Choosing N-representability conditions beyond P, Q and G: 5 electrons in 5 orbitals of the radical [SiH]=C=S

The radical CHSSi (SMILES [SiH]=C=S). It lies in the xy plane. Bond lengths in Å: Si–C 1.76; C–S 1.59. We keep 5 electrons in 5 localized ROHF/cc-pVDZ orbitals of the doublet, and freeze the other 32. Filled in the mean field: 1 = πz(C–S), 2 = π(C–S). Half filled: 3 = pz(Si) + pz(C) − pz(S). Empty: 4 = π*(C–S), 5 = πz*(Si–C).

H = Σ h_pq E_pq + ½ Σ (pq|rs)(E_pq E_rs − δ_qr E_ps), where E_pq = a_p†a_q + b_p†b_q, and a and b annihilate up and down electrons. Our bounds are for this finite model, defined by these rounded integrals, with h_pq = h_qp, (pq|rs) = (qp|rs) = (rs|pq) and all others zero. All energies are in millihartree.
h11 = −1872, h22 = −1882, h33 = −1478, h44 = −1578, h55 = −1102, h13 = 65, h15 = 102, h24 = −7, h35 = 275
(11|11) = 401, (11|22) = 371, (11|33) = 329, (11|44) = 364, (11|55) = 268, (22|22) = 417, (22|33) = 302, (22|44) = 375, (22|55) = 241, (33|33) = 319, (33|44) = 333, (33|55) = 294, (44|44) = 466, (44|55) = 311, (55|55) = 342
(12|12) = 17, (13|13) = 88, (14|14) = 11, (15|15) = 41, (23|23) = 8, (24|24) = 95, (25|25) = 4, (34|34) = 11, (35|35) = 74, (45|45) = 11
(11|13) = −21, (11|15) = −32, (11|24) = 3, (11|35) = −85, (22|13) = −34, (22|15) = −20, (22|24) = −24, (22|35) = −76, (33|13) = 18, (33|15) = −27, (33|24) = 23, (33|35) = −42, (44|13) = 43, (44|15) = −64, (44|24) = 76, (44|35) = −82, (55|13) = 64, (55|15) = −34, (55|24) = 57, (55|35) = 5
(12|14) = −1, (12|23) = −6, (12|34) = 10, (12|45) = −8, (13|15) = −44, (13|24) = 70, (13|35) = 9, (14|23) = 8, (14|25) = −6, (14|34) = 4, (14|45) = −5, (15|24) = −43, (15|35) = 31, (23|25) = −4, (23|45) = −2, (24|35) = −7, (25|34) = −2, (25|45) = 4, (34|45) = −7

How cheaply can we bound the energy E of the lowest doublet to within 0.2? The variational 2-RDM (two-electron reduced density matrix) lower bound, or bootstrap, is a semidefinite program. Its unknowns are the one- and two-body moments (expectation values), and it minimizes ⟨H⟩ under conditions that the true state meets. The moments that it finds, the minimizer, need not be those of any state. They can be taken real, and averaged over spin rotations and the changes of orbitals' signs that leave H unchanged. For an open shell, averaging over rotations makes the program smaller but the bound weaker. We start with the sum rules ⟨N⟩ = 5, ⟨E_pq N⟩ = 5⟨E_pq⟩ and ⟨S²⟩ = ¾, and with ⟨O†O⟩ ≥ 0 for every O that removes two electrons (the P condition), adds two (Q) or moves one (G). At each step we try further conditions, going on to larger ones, up to a limit, if none gains much. We shortlist them by their results, and from that list keep the cheapest that meets the target, or else the cheapest that gains at least half as much as the best.

For orbital 1, say, α1 = a1†a1, β1 = b1†b1, α1′ = 1 − α1, n1 = E11, m1 = 2 − n1, q1 = n1 − 1, S1 is its spin, and z1, s1 and d1 project on zero, single and double occupation. A configuration lists the number of electrons in each orbital. The upper bound comes from a trial state, here the lowest doublet eigenvector, at −5591.199. Its main configurations, with their weights rounded down, are 22100 93.9%, 11210 1.9%, 20120 1.5%, 11111 0.67%, 21110 0.50%, 02201 0.33%. Numbers are computed in floating point unless they are called proved. Proved bounds are rounded outwards. Unproved energies and gains can be off by 1 in their last digit, as we round them so that they add up. Working uses the printed numbers, an expectation value given without working uses the unrounded moments, and a 0 may be a small number rounded.

Step 1. P, Q and G give −5595.619, which leaves a gap of 4.420. We show a few of the moments, rounded, in units of 10⁻⁴. We mostly pick ones that differ a lot from the trial state's, or that a test below depends on.
moment | meaning | trial state | minimizer
z1 | πz(C–S) empty | 65 | 137
m1n5 | holes in πz(C–S) times electrons in πz*(Si–C) | 297 | 497
S1·S3 | spin correlation of πz(C–S) and orbital 3 | −1 | −38
S1·S4 | spin correlation of πz(C–S) and π*(C–S) | 40 | 64
S2·S3 | spin correlation of π(C–S) and orbital 3 | −7 | 73
E31² | a pair from πz(C–S) to orbital 3 | −65 | −128
E41E32 | electrons from πz(C–S) to π*(C–S) and from π(C–S) to orbital 3 | 599 | 371
Against the trial state, the minimizer changes the terms of H that move no electrons by +6.73. Among the others, it saves most on moving two electrons from πz(C–S) and π(C–S) to orbital 3 and π*(C–S) (−3.30), then two electrons from πz(C–S) and orbital 3 to πz*(Si–C) (−2.30), then an electron from πz(C–S) to orbital 3 (−1.49).

To find the numbered tests, we scan thousands of simple inequalities at the minimizer, and pick a few that it breaks, favouring short ones with a large estimated gain. For contrast, we sometimes add one that it meets.

Erdahl's T1 condition is ⟨O†O + OO†⟩ ≥ 0 for any sum O of products of three annihilators. The three-body terms cancel.
(1) This tests the amplitude for moving a pair from πz(C–S) to orbital 3 with the T1 operators u = a1b1a5, v = a3b3a5 and w = a1a3b3, writing (u,v) for ⟨u†v + vu†⟩.
(u,u) = ⟨α1β1α5 + α1′β1′α5′⟩ = ⟨α5 + α1′β1′ − α1′α5 − β1′α5⟩ = 165 + 137 − 138 − 110 = 54
(v,v) = ⟨α3β3α5 + α3′β3′α5′⟩ = ⟨1 − α3 − β3 − α5 + α3β3 + α3α5 + β3α5⟩ = 10000 − 5047 − 5047 − 165 + 150 + 65 + 71 = 27
(w,w) = ⟨α1α3β3 + α1′α3′β3′⟩ = ⟨α1′ − α1′α3 − α1′β3 + α3β3⟩ = 222 − 167 − 142 + 150 = 63
(u,v) = ⟨a3†b3†b1a1⟩ = −64
(u,w) = ⟨−a5†b1†b3a3⟩ = 8
(v,w) = ⟨−a5†a1 + a5†a1α3 + a5†a1β3⟩ = −153 + 183 + (−6) = 24
For O = 2u + 2v − w, (O,O) = 4(54) + 4(27) + 63 + 8(−64) − 4(8) − 4(24) = −253, which is impossible. The trial state gives 110.

(2) The spin of π*(C–S) can couple to πz(C–S) only while that holds one electron, and S1·S4 is −¾ in a singlet and ¼ in a triplet. So S1·S4 ≤ ¼ s1.
⟨¼ s1 − S1·S4⟩ = ¼(169) − 64 = −21.75, which is impossible. The trial state gives 36.

(3) X = α3 + α5 − α1′ takes integer values, so X(X − 1) ≥ 0.
⟨½X(X − 1)⟩ = ⟨α1′ − α1′α3 − α1′α5 + α3α5⟩ = 222 − 167 − 138 + 65 = −18, which is impossible. The trial state gives 4.5. Mixing in 18/22.5 ≈ 80% of the trial state would repair it, so alone it can close at most that much of the gap.

T2 is like T1, but for products of a creator followed by two annihilators. Braces limit O to some orbitals. Three sets in braces give the orbitals for each of O's three factors. Doublet or quartet limits O to that spin. We can ask that a few orbitals have a positive reduced density matrix, with only the electron numbers and spins that the other orbitals can complete. Its higher moments are new unknowns, shared with any other condition on those orbitals. The Brillouin conditions are ⟨[H, E_pq]⟩ = 0, which holds in any eigenstate.
A condition's cost is its number of Lagrange multipliers: one for an equation or inequality, and r(r + 1)/2 for each spin block with r rows, which makes 1000 for P, Q and G. Its least eigenvalue is that of its matrix at the current minimizer, in the moments' units, with a row for each distinct product of operators. Its gain is the rise in the bound when we add it and solve again. A density matrix has a row for each allowed state. Higher moments are chosen to make the least eigenvalue as large as possible, even where kept conditions share them.
To search for good orbitals for a type of condition, we estimate the gains of many choices, solve with up to three of the most promising, and list the best. Other candidates may just take the orbitals of a numbered test. In all we solve with 13 conditions, and list 8.
condition | cost | least eigenvalue | gain
(3) alone | 1 | – | 0.083
Brillouin conditions | 10 | – | 0.000
density matrix of {1,4} | 15 | −11 | 0.070
(2) for every choice of orbitals | 20 | – | 0.070
T1 on {1,3,5} | 37 | −86 | 1.035
quartet T2 on {1,3,4}†{1,4}{2,4} | 45 | −44 | 0.306
density matrix of {1,3,5} | 103 | −11 | 1.274
density matrices of all pairs | 150 | −11 | 0.074
Nothing comes from the Brillouin conditions, since P, Q and G are the same in any orbitals, so that no rotation of the minimizer can lower its energy. We keep T1 on {1,3,5}, and the gap falls to 3.385.

Step 2.
moment | meaning | trial state | minimizer
m2n4 | holes in π(C–S) times electrons in π*(C–S) | 984 | 1118
S1·S2 | spin correlation of πz(C–S) and π(C–S) | −52 | −106
S2·S3 | spin correlation of π(C–S) and orbital 3 | −7 | 54
S3·S5 | spin correlation of orbital 3 and πz*(Si–C) | −5 | 9
E41E32 | electrons from πz(C–S) to π*(C–S) and from π(C–S) to orbital 3 | 599 | 369

(4) This tests the spins and occupations of π(C–S), orbital 3 and π*(C–S) with the T1 operators u = a2b3a4, v = a2a3b4 and w = b2a3a4.
(u,u) = ⟨α2β3α4 + α2′β3′α4′⟩ = ⟨α2′ − α2′β3 − α2′α4 + β3α4⟩ = 359 − 238 − 357 + 225 = −11, which is already impossible
(v,v) = ⟨α2α3β4 + α2′α3′β4′⟩ = ⟨α2′ − α2′α3 − α2′β4 + α3β4⟩ = 359 − 202 − 202 + 225 = 180
(w,w) = ⟨β2α3α4 + β2′α3′α4′⟩ = ⟨β2′ − β2′α3 − β2′α4 + α3α4⟩ = 359 − 238 − 202 + 235 = 154
(u,v) = ⟨−a3†b4†b3a4⟩ = 10
(u,w) = ⟨−a2†b3†b2a3⟩ = 36
(v,w) = ⟨−a2†b4†b2a4⟩ = −155
For O = 2u − v − w, (O,O) = 4(−11) + 180 + 154 − 4(10) − 4(36) + 2(−155) = −204, which is impossible. The trial state gives 47. So alone it can close at most 204/251 ≈ 81% of the gap.

(5) While orbital 3 holds one electron, the other orbitals have spin 0 or 1, to make ½ in all. Then S3·S = ½(S² + S3² − (S − S3)²) is ¾ or −¼. So S3·S ≤ ¾ s3.
⟨S3·S⟩ = ⟨¾ s3 + S1·S3 + S2·S3 + S3·S4 + S3·S5⟩ = ¾(9738) + (−28) + 54 + 15 + 9 = 7353.5
⟨¾ s3 − S3·S⟩ = ¾(9738) − 7353.5 = −50, which is impossible. The trial state gives 7.1.

We solve with 15 conditions, and list 10.
condition | cost | least eigenvalue | gain
(4) alone | 1 | – | 0.105
(5) alone | 1 | – | 0.105
(5) for every choice of orbitals | 5 | – | 0.105
(4) for every choice of orbitals | 30 | – | 0.156
T1 on {2,3,4} | 37 | −47 | 0.158
quartet T2 on {1,2,3,4}†{1,4}{2,4} | 78 | −29 | 0.376
density matrix of {1,3,5} | 103 | −1.7 | 0.239
density matrix of {1,2,4} | 103 | −2.1 | 0.364
density matrices of all pairs | 150 | −2.8 | 0.005
T1 on {1,2}{3,4}{3,4,5} | 157 | −55 | 0.655
We keep quartet T2 on {1,2,3,4}†{1,4}{2,4}, and the gap falls to 3.009.

Step 3.
moment | meaning | trial state | minimizer
n4 | electrons in π*(C–S) | 659 | 771
m2n4 | holes in π(C–S) times electrons in π*(C–S) | 984 | 1101
S2·S3 | spin correlation of π(C–S) and orbital 3 | −7 | 57
E31 | an electron from πz(C–S) to orbital 3 | −177 | −49
E31E42 | electrons from πz(C–S) to orbital 3 and from π(C–S) to π*(C–S) | −1880 | −2055

(6) This tests the amplitude for moving an electron from π(C–S) to π*(C–S) with the T2 operators u = a3†a2a4, v = b3†b2a4, w = b3†a2b4 and x = b3†a2b2.
(u,u) = ⟨α2α3′α4 + α2′α3α4′⟩ = ⟨α4 + α2′α3 − α2′α4 − α3α4⟩ = 4
(v,v) = ⟨β2β3′α4 + β2′β3α4′⟩ = ⟨α4 + β2′β3 − β2′α4 − β3α4⟩ = 163
(w,w) = ⟨α2β3′β4 + α2′β3β4′⟩ = ⟨β4 + α2′β3 − α2′β4 − β3β4⟩ = 197
(x,x) = ⟨α2β2β3′ + α2′β2′β3⟩ = ⟨1 − α2′ − β2′ − β3 + α2′β2′ + α2′β3 + β2′β3⟩ = 4847
(u,v) = ⟨a2†b3†b2a3⟩ = −38
(u,w) = ⟨a3†b4†b3a4⟩ = −4
(u,x) = ⟨a4†b3†b2a3⟩ = −125
(v,w) = ⟨−a2†b4†b2a4⟩ = −154
(v,x) = ⟨−a4†a2 + a4†a2β2′ + a4†a2β3⟩ = −371
(w,x) = ⟨b4†b2 − b4†b2α2′ − b4†b2β3⟩ = 245
For O = 20u + 12v + 8w + x, (O,O) = 400(4) + 144(163) + 64(197) + 4847 + 480(−38) + 320(−4) + 40(−125) + 192(−154) + 24(−371) + 16(245) = −16545, which is impossible. The trial state gives 8749. So alone it can close at most 16545/25294 ≈ 65% of the gap.

(7) This tests the amplitude for moving an electron from π(C–S) to π*(C–S) with the T1 operators u = a2b3a4, v = b2a3a4, w = a2a3b4 and x = a3a4b4.
(u,u) = ⟨α2β3α4 + α2′β3′α4′⟩ = ⟨α2′ − α2′β3 − α2′α4 + β3α4⟩ = −5, which is already impossible
(v,v) = ⟨β2α3α4 + β2′α3′α4′⟩ = ⟨β2′ − β2′α3 − β2′α4 + α3α4⟩ = 154
(w,w) = ⟨α2α3β4 + α2′α3′β4′⟩ = ⟨α2′ − α2′α3 − α2′β4 + α3β4⟩ = 188
(x,x) = ⟨α3α4β4 + α3′α4′β4′⟩ = ⟨1 − α3 − α4 − β4 + α3α4 + α3β4 + α4β4⟩ = 4834
(u,v) = ⟨−a2†b3†b2a3⟩ = 38
(u,w) = ⟨−a3†b4†b3a4⟩ = 4
(u,x) = ⟨−a3†b4†b3a2⟩ = 125
(v,w) = ⟨−a2†b4†b2a4⟩ = −154
(v,x) = ⟨−b4†b2 + b4†b2α3 + b4†b2α4⟩ = −371
(w,x) = ⟨a4†a2 − a4†a2α3 − a4†a2β4⟩ = 246
For O = 17u − 10v − 7w − x, (O,O) = 289(−5) + 100(154) + 49(188) + 4834 − 340(38) − 238(4) − 34(125) + 140(−154) + 20(−371) + 14(246) = −15657, which is impossible. The trial state gives 5842.

We solve with 26 conditions, and list 12. From a long list like this one we also drop some at random, but never the best of all.
condition | cost | least eigenvalue | gain
(6) alone | 1 | – | 0.036
T2 on {3}†{2}{2,4} | 7 | −28 | 0.036
T1 on {3}{4}{2,4} | 7 | −36 | 0.061
Brillouin conditions | 10 | – | 0.000
density matrix of {1,2} | 15 | 17 | 0.000
T1 on {2,4}{2,4}{3,5} | 39 | −53 | 0.177
(7) for every choice of orbitals | 60 | – | 0.059
density matrices of all pairs | 150 | −0.03 | 0.000
T1 on {1,2}{3,4}{3,4,5} | 157 | −39 | 0.329
T2 on {2,4}†{1,3,5}{1,3,5} | 192 | −41 | 0.208
T1 on {2,3,4,5} | 220 | −53 | 0.187
T1 on {3,4}{1,2,3}{2,4,5} | 396 | −53 | 0.804
We keep T1 on {3,4}{1,2,3}{2,4,5}, and the gap falls to 2.205.

Step 4.
moment | meaning | trial state | minimizer
d5 | πz*(Si–C) doubly occupied | 49 | 67
n4 | electrons in π*(C–S) | 659 | 741
z1 | πz(C–S) empty | 65 | 104
E42² | a pair from π(C–S) to π*(C–S) | −2420 | −2576
E31E51 | electrons from πz(C–S) to orbital 3 and from πz(C–S) to πz*(Si–C) | 596 | 747
Against the trial state, the minimizer changes the terms of H that move no electrons by +3.92. Among the others, it saves most on moving a pair from π(C–S) to π*(C–S) (−1.48), then two electrons from πz(C–S) and π(C–S) to orbital 3 and π*(C–S) (−1.35), then two electrons from πz(C–S) to orbital 3 and πz*(Si–C) (−1.34).

(8) Let T = S2 + S4, the spin of π(C–S) and π*(C–S), and R = S − T. They must couple to spin ½, so T·S = ½(S² + T² − R²) is 0 if T² = 0, and otherwise has these ranges: T² = ¾, −¼ to ¾; T² = 2, −½ to 1. So T² − T·S ≥ 0.
⟨T·R⟩ = ⟨S1·S2 + S2·S3 + S2·S5 + S1·S4 + S3·S4 + S4·S5⟩ = −65 + 7 + 17 + 52 + 0 + (−22) = −11
With T·S = T² + T·R, ⟨T² − T·S⟩ = ⟨−T·R⟩ = 11, so it holds. The trial state gives 19.6.

(9) This tests the amplitude for moving two electrons from πz(C–S) to orbital 3 and πz*(Si–C) with the T2 operators u = b5†a1a5, v = b5†a3a5, w = b1†a3a5 and x = b5†a1a3.
(u,u) = ⟨α1α5β5′ + α1′α5′β5⟩ = ⟨α5 − α1′α5 + α1′β5 − α5β5⟩ = 39
(v,v) = ⟨α3α5β5′ + α3′α5′β5⟩ = ⟨β5 + α3α5 − α3β5 − α5β5⟩ = 72
(w,w) = ⟨β1′α3α5 + β1α3′α5′⟩ = ⟨1 − β1′ − α3 − α5 + β1′α3 + β1′α5 + α3α5⟩ = 4871
(x,x) = ⟨α1α3β5′ + α1′α3′β5⟩ = ⟨α3 − α1′α3 + α1′β5 − α3β5⟩ = 4914
(u,v) = ⟨a3†a1α5 − a3†a1β5⟩ = 1
(u,w) = ⟨−a3†b5†b1a1⟩ = −374
(u,x) = ⟨a5†a3 − a5†a3α1′ − a5†a3β5⟩ = 315
(v,w) = ⟨b5†b1 − b5†b1α3 − b5†b1α5⟩ = 103
(v,x) = ⟨−a5†a1α3 + a5†a1β5⟩ = −120
(w,x) = ⟨a5†b5†b1a1⟩ = −557
For O = 14u − 3v + w − x, (O,O) = 196(39) + 9(72) + 4871 + 4914 − 84(1) + 28(−374) − 28(315) − 6(103) + 6(−120) − 2(−557) = −1523, which is impossible. The trial state gives 1977.

T2′ extends T2 by letting each of its two squares add its own single annihilators, on any of the same orbitals, to O.
We solve with 23 conditions, and list 11.
condition | cost | least eigenvalue | gain
(9) with any coefficients | 10 | −8.1 | 0.020
density matrix of {1,3,5} | 103 | −1.3 | 0.200
T1 on {1,3,4,5} | 220 | −12 | 0.094
quartet T2 on {1,3,4,5}†{1,4,5}{2,4,5} | 300 | −8.1 | 0.022
density matrices of {1,2,3}, {1,2,4}, {1,2,5} and {1,3,5} | 412 | −1.3 | 0.278
T1 on {1,5}{3,4,5}{1,2,4,5} | 423 | −14 | 0.258
T2′ on {1,3,5} | 606 | −15 | 0.144
density matrix of {1,2,3,4} | 750 | −0.96 | 0.708
all of T1 | 875 | −19 | 0.589
T2′ on {1,3,4,5}†{1,3}{1,2,3} | 981 | −24 | 0.264
T2′ on {1,3,4,5}†{1,2,3}{1,3,5} | 2511 | −32 | 0.418
We keep the density matrix of {1,2,3,4}, and the gap falls to 1.497.

Step 5.
moment | meaning | trial state | minimizer
d5 | πz*(Si–C) doubly occupied | 49 | 68
m2 | holes in π(C–S) | 651 | 701
n4 | electrons in π*(C–S) | 659 | 710
E42² | a pair from π(C–S) to π*(C–S) | −2420 | −2533
E31E42 | electrons from πz(C–S) to orbital 3 and from π(C–S) to π*(C–S) | −1880 | −1937

(10) The spin of πz*(Si–C) can't pair fully with πz(C–S) and π*(C–S) at once. They have spin j ≤ 1, and its product with a spin ½ is at least −(j + 1)/2. So S5·(S1 + S4) ≥ −s5.
⟨s5 + S1·S5 + S4·S5⟩ = 120 + (−50) + (−21) = 49, so it holds. The trial state gives 85.

We solve with 7 conditions, and list 5.
condition | cost | least eigenvalue | gain
Brillouin conditions | 10 | – | 0.050
density matrices of all pairs | 150 | 0.48 | 0.000
density matrix of {1,3,4,5} | 750 | −0.50 | 0.743
all of T1 | 875 | −8.0 | 0.202
quartet T2 | 1275 | −9.7 | 0.079
We keep the density matrix of {1,3,4,5}, and the gap falls to 0.754.

Step 6.
moment | meaning | trial state | minimizer
m1 | holes in πz(C–S) | 433 | 461
m2 | holes in π(C–S) | 651 | 676
n4 | electrons in π*(C–S) | 659 | 685
E42² | a pair from π(C–S) to π*(C–S) | −2420 | −2492
E51E42 | electrons from πz(C–S) to πz*(Si–C) and from π(C–S) to π*(C–S) | 1542 | 1639

We solve with 6 conditions, and list 3.
condition | cost | least eigenvalue | gain
T1 on {1,2,3,4} | 220 | 0.73 | 0.000
density matrix of {1,2,4,5} | 750 | −0.07 | 0.345
all of T1 | 875 | −1.5 | 0.004
The last addition has cut the gain of all of T1 from 0.202 to 0.004. We keep the density matrix of {1,2,4,5}, and the gap falls to 0.409.

Step 7.
moment | meaning | trial state | minimizer
m1 | holes in πz(C–S) | 433 | 449
n4 | electrons in π*(C–S) | 659 | 678
S1·S2 | spin correlation of πz(C–S) and π(C–S) | −52 | −60
E31E42 | electrons from πz(C–S) to orbital 3 and from π(C–S) to π*(C–S) | −1880 | −1898
E51E42 | electrons from πz(C–S) to πz*(Si–C) and from π(C–S) to π*(C–S) | 1542 | 1585
Against the trial state, the minimizer changes the terms of H that move no electrons by +0.92. Among the others, it saves most on moving two electrons from πz(C–S) and π(C–S) to π*(C–S) and πz*(Si–C) (−0.34), then two electrons from πz(C–S) and π(C–S) to orbital 3 and π*(C–S) (−0.26), then a pair from π(C–S) to π*(C–S) (−0.26).

Three-positivity is ⟨O†O⟩ ≥ 0 for every O with terms of degree one and three, with the three-body moments as new unknowns.
We solve with 5 conditions, and list 4.
condition | cost | least eigenvalue | gain
Brillouin conditions | 10 | – | 0.002
density matrix of {2,3,4,5} | 750 | −0.03 | 0.196
all of T1 | 875 | −4.1 | 0.009
three-positivity on {2,3,5} | 1094 | 4.1 | 0.000
The last addition has raised the gain of all of T1 from 0.004 to 0.009. We keep the density matrix of {2,3,4,5}, and the gap falls to 0.213.

Step 8. The unit is now 10⁻⁵.
moment | meaning | trial state | minimizer
q3 | excess electrons in orbital 3 | 1774 | 1879
S2·S3 | spin correlation of π(C–S) and orbital 3 | −73 | −100
S3·S4 | spin correlation of orbital 3 and π*(C–S) | 53 | 81
E42E13 | electrons from π(C–S) to π*(C–S) and from orbital 3 to πz(C–S) | 2793 | 2578
E51E42 | electrons from πz(C–S) to πz*(Si–C) and from π(C–S) to π*(C–S) | 15415 | 15669

We solve with 8 conditions, and list 5.
condition | cost | least eigenvalue | gain
Brillouin conditions | 10 | – | 0.011
all of T1 | 875 | 2.4 | 0.000
T2′ on {1,2,3,4} | 2928 | 3.1 | 0.000
three-positivity on {1,2,3,5} | 5732 | 0.66 | 0.002
T2′ on {1,3,4,5}†{1,2,4,5}{1,2,3,4,5} | 6491 | −42 | 0.056
The last addition has raised the gain of the Brillouin conditions from 0.002 to 0.011. We keep T2′ on {1,3,4,5}†{1,2,4,5}{1,2,3,4,5}, and the gap falls to 0.157.

These eight additions cost 10002, and meet the target. Leaving out each addition in turn would lose 0.000, 0.000, 0.000, 0.364, 0.401, 0.202, 0.079 and 0.056. So T1 on {3,4}{1,2,3}{2,4,5}, the costliest that the target can spare, could now be dropped, which would save 396 and leave a gap of 0.157. For comparison, P, Q and G would leave 1.616 with all of T1 at a cost of 875, or 0.272 with all of T2′ at a cost of 10455.

For the member of the multiplet with Sz = S, which S₊ annihilates, instead of the average over rotations, P, Q and G alone would cost 2795 and leave an energy gap of 1.242.

For the conditions that we kept, the Lagrange multipliers write H as a constant plus terms with nonnegative expectation values (a sum-of-squares certificate, too long to print). Rounding them and the trial state, checking in exact arithmetic and rounding the result outwards proves −5591.357 ≤ E ≤ −5591.198.
Evaluating the certificate in the trial state shows where the remaining gap is, rounded so as to add up: 0.001 in Q, 0.091 in G, 0.002 in the density matrix of {1,2,3,4}, 0.002 in the density matrix of {1,3,4,5}, 0.008 in the density matrix of {1,2,4,5}, 0.001 in the density matrix of {2,3,4,5} and 0.052 in T2′ on {1,3,4,5}†{1,2,4,5}{1,2,3,4,5}. The other conditions have under 0.001 each.